Ground state of a quantum graph with one independent loop and five Dirichlet ends

The wires are AB, AE, BC, CD, DE, AO, BO, CO, DO, EO of length 1. On each, the Hamiltonian is −d²/dx². At an end marked O, ψ = 0. At the vertices A to E, ψ is continuous and its outgoing slopes add up to zero. Bound the lowest level λ₁.

Bounds are rounded outwards (lower ones down, upper ones up), and the tabulated energies are rounded up. Gaps come from the printed bounds.

The total length is 10, and every point has two routes to O that share no wire, so rearrangement onto an interval gives λ₁ ≥ π²/100 ≥ 0.0986.

The torsion function w solves −w″ = 1. Its vertex values, named after the vertices, obey Σ(own − neighbour's)/ℓ = Σℓ/2, summed over a vertex's wires, of lengths ℓ:

6A − 2B − 2E = 3
−2A + 6B − 2C = 3
−2B + 6C − 2D = 3
−2C + 6D − 2E = 3
−2A − 2D + 6E = 3

So (A, B, C, D, E) = (3, 3, 3, 3, 3)/2.

wire | ℓ | w, with x from the first end | maximum | ∫w | ∫w²
AB | 1 | 3/2 + x/2 − x²/2 | 13/8 at x = 1/2 | 19/12 | 2.5083
AE | 1 | 3/2 + x/2 − x²/2 | 13/8 at x = 1/2 | 19/12 | 2.5083
BC | 1 | 3/2 + x/2 − x²/2 | 13/8 at x = 1/2 | 19/12 | 2.5083
CD | 1 | 3/2 + x/2 − x²/2 | 13/8 at x = 1/2 | 19/12 | 2.5083
DE | 1 | 3/2 + x/2 − x²/2 | 13/8 at x = 1/2 | 19/12 | 2.5083
AO | 1 | 3/2 − x − x²/2 | 3/2 at A | 5/6 | 0.8833
BO | 1 | 3/2 − x − x²/2 | 3/2 at B | 5/6 | 0.8833
CO | 1 | 3/2 − x − x²/2 | 3/2 at C | 5/6 | 0.8833
DO | 1 | 3/2 − x − x²/2 | 3/2 at D | 5/6 | 0.8833
EO | 1 | 3/2 − x − x²/2 | 3/2 at E | 5/6 | 0.8833

For a positive function, the least value of −w″/w is a lower bound (Barta), so λ₁ ≥ 1/max w ≥ 0.6153. As a trial state, w gives λ₁ ≤ ∫w/∫w² ≈ 12.083/16.958, at most 0.7126.

A bound on λ₂ comes from the trace of the Green function. Between vertices it is the inverse R of the conductance matrix, and 11R has the lower triangle

A: 5
B: 2 5
C: 1 2 5
D: 1 1 2 5
E: 2 1 1 2 5

Setting ψ = 0 at all vertices lowers no level, and reduces Σ1/λₙ by T = Σℓ(Rᵤᵤ + Rᵤᵥ + Rᵥᵥ)/3 = (12 + 12 + 12 + 12 + 12 + 5 + 5 + 5 + 5 + 5)/33 = 85/33. It leaves the lowest levels π² and π². So 1/λ₁ ≤ T + 1/π², or λ₁ ≥ 0.3735, and 1/λ₂ ≤ T + 2/π² − 1/0.7126, or λ₂ ≥ 0.727. That barely clears 0.7126.

Grounding one more vertex (ψ = 0 there) gives a lowest level of at most λ₂. The new torsion function peaks at 53/40 for A, 53/40 for B, 53/40 for C, 53/40 for D and 53/40 for E. With A grounded it has B = 9/10, C = 6/5, D = 6/5, E = 9/10 and peaks on CD, so Barta gives λ₂ ≥ 0.754.

The energy of w is 12.083/16.958 ≈ 0.7125, and its variance is 10/16.958 − 0.7125² ≈ 0.0820. Temple's bound is 0.7125 − 0.0820/(0.754 − 0.7125), which leaves nothing. Each further step solves −v″ = w and replaces w by v. The table gives its energy and variance, and Temple's bound both with λ₂ ≥ 0.754 and with λ₂ ≥ 1.85, which an exact count of levels proves.

step | upper | variance | lower, with 0.754 | with 1.85 | smaller gap/upper | time so far
1 | 0.71254 | 0.0820 | no bound | 0.6404 | 10% | <1 ms
2 | 0.70742 | 0.00022 | 0.70269 | 0.70722 | 0.028% | 1 ms
3 | 0.70739663 | 1.0916×10⁻⁶ | 0.70737320 | 0.70739567 | 0.00014% | 2 ms